Levels of the one-dimensional well sech(x) + sech³(x), from integrals of the potential

On the whole line, H = −d²/dx² − g v(x), with v = sech(x) + sech³(x). Write its levels as −κ², with κ₁ > κ₂ > …. Bound κ₁ for g = 0.08, 0.25, 0.64, 1.2, 2 and 6, using only integrals of v and its derivatives. Relative errors are in brackets.

Bounds are rounded outwards (lower ones down, upper ones up). Percentages come from the printed numbers.

The Faddeev–Zakharov trace identities say that Σκ = I₁ + m₀, Σκ³ = I₃ − 3m₂, Σκ⁵ = I₅ + 5m₄ and Σκ⁷ = I₇ − 7m₆. The I are the Korteweg–de Vries integrals below, and mₙ = −∫₀^∞ kⁿ ln|t(k)| dk/π, where t is the transmission amplitude. Since |t| ≤ 1, the mₙ are moments of a positive measure, and dropping them gives bounds that alternate in direction.

Here v′ = −(1 + 3 sech²(x)) sech(x) tanh(x) and v″ = (−1 + 2 tanh²(x) − 3 sech²(x) + 12 sech²(x) tanh²(x)) sech(x). Over the whole line, and enclosed in interval arithmetic,
∫v = 3π/2 ≈ 4.712389
∫v² = 86/15 ≈ 5.733333
∫v³ = 363π/128 ≈ 8.909360
∫v⁴ = 5804/385 ≈ 15.075325
∫v′² = 382/105 ≈ 3.638095
∫vv′² = 357π/256 ≈ 4.381049
∫v″² = 226/21 ≈ 10.761905

I₁ = (1/4)∫gv ≈ 1.178097g
I₃ = (3/16)∫g²v² ≈ 1.075000g²
I₅ = (5/32)∫(g³v³ − g²v′²/2) ≈ 1.392088g³ − 0.2842262g²
I₇ = (35/256)∫(g⁴v⁴ − 2g³vv′² + g²v″²/5) ≈ 2.061080g⁴ − 1.197943g³ + 0.2942708g²

For g ≤ 0.64 there is exactly one level: I₁ > 0 requires one, a wall at x = 0 removes at most one, and a validated node count finds none on either side of it. So κ₁ lies above I₁ and I₅^(1/5) (if I₅ > 0), and below I₃^(1/3) and I₇^(1/7). Cauchy–Schwarz does better: m₂² ≤ m₀m₄ raises the lower bound, and m₄² ≤ m₂m₆ lowers the upper one. Errors are measured from the middle of the node count's interval.
- g = 0.08: the four integrals are about 0.0942478, 0.00688000, −0.00110630 and 0.00135441. So κ₁ is above 0.094 (39%), and below 0.191 (23%) and 0.390 (151%). Cauchy–Schwarz leaves 0.109 (30%) to 0.181 (17%), and node counting gives 0.1552 < κ₁ < 0.1553.
- g = 0.25: the four integrals are about 0.294524, 0.0671875, 0.00398724 and 0.00772516. So κ₁ is above 0.294 (24%) and 0.331 (15%), and below 0.407 (5.0%) and 0.500 (29%). Cauchy–Schwarz leaves 0.365 (5.9%) to 0.3969 (2.4%), and node counting gives 0.38776 < κ₁ < 0.38777.
- g = 0.64: the four integrals are about 0.753982, 0.440320, 0.248508 and 0.152292. So κ₁ is above 0.7539 (0.69%) and 0.7569 (0.29%), and below 0.7608 (0.22%) and 0.7643 (0.68%). Cauchy–Schwarz leaves 0.75833 (0.11%) to 0.75949 (0.047%), and node counting gives 0.759129 < κ₁ < 0.759130.

With any number of levels, κ₁³ ≤ I₃, κ₁⁷ ≤ I₇ and κ₁² ≥ I₅/I₃. If κ₁³ has to exceed I₃/2, then κ₁⁵ + (I₃ − κ₁³)^(5/3) ≥ I₅ is stronger.
- g = 1.2: the four integrals are about 1.41372, 1.54800, 1.99624 and 2.62756. So κ₁ is below 1.1568 (0.77%) and 1.147985 (0.0068%), and above 1.135 (1.1%) and 1.147819 (0.0077%). As I₁ exceeds the best upper bound, there are at least two levels. Node counting gives 1.147907 < κ₁ < 1.147908, and numerically κ ≈ 1.148 and 0.3233, whose cubes make up 99.9% of I₃.
- g = 2: the four integrals are about 2.35619, 4.30000, 9.99980 and 24.5708. So κ₁ is below 1.627 (3.0%) and 1.57991 (0.055%), and above 1.524 (3.5%) and 1.578978 (0.0045%). As I₁ exceeds the best upper bound, there are at least two levels. Node counting gives 1.579048 < κ₁ < 1.579049, and numerically κ ≈ 1.5790, 0.71205 and 0.10419, whose cubes make up 99.98% of I₃.
- g = 6: the four integrals are about 7.06858, 38.7000, 290.459 and 2423.00. So κ₁ is below 3.39 (13%) and 3.045 (1.1%), and above 2.73 (9.4%) and 2.90 (3.7%). As I₁ exceeds twice the best upper bound, there are at least three levels. Node counting gives 3.0117 < κ₁ < 3.0118, and numerically κ ≈ 3.0118, 2.0819, 1.2802, 0.63640 and 0.096796, whose cubes make up all but at most 0.01% of I₃.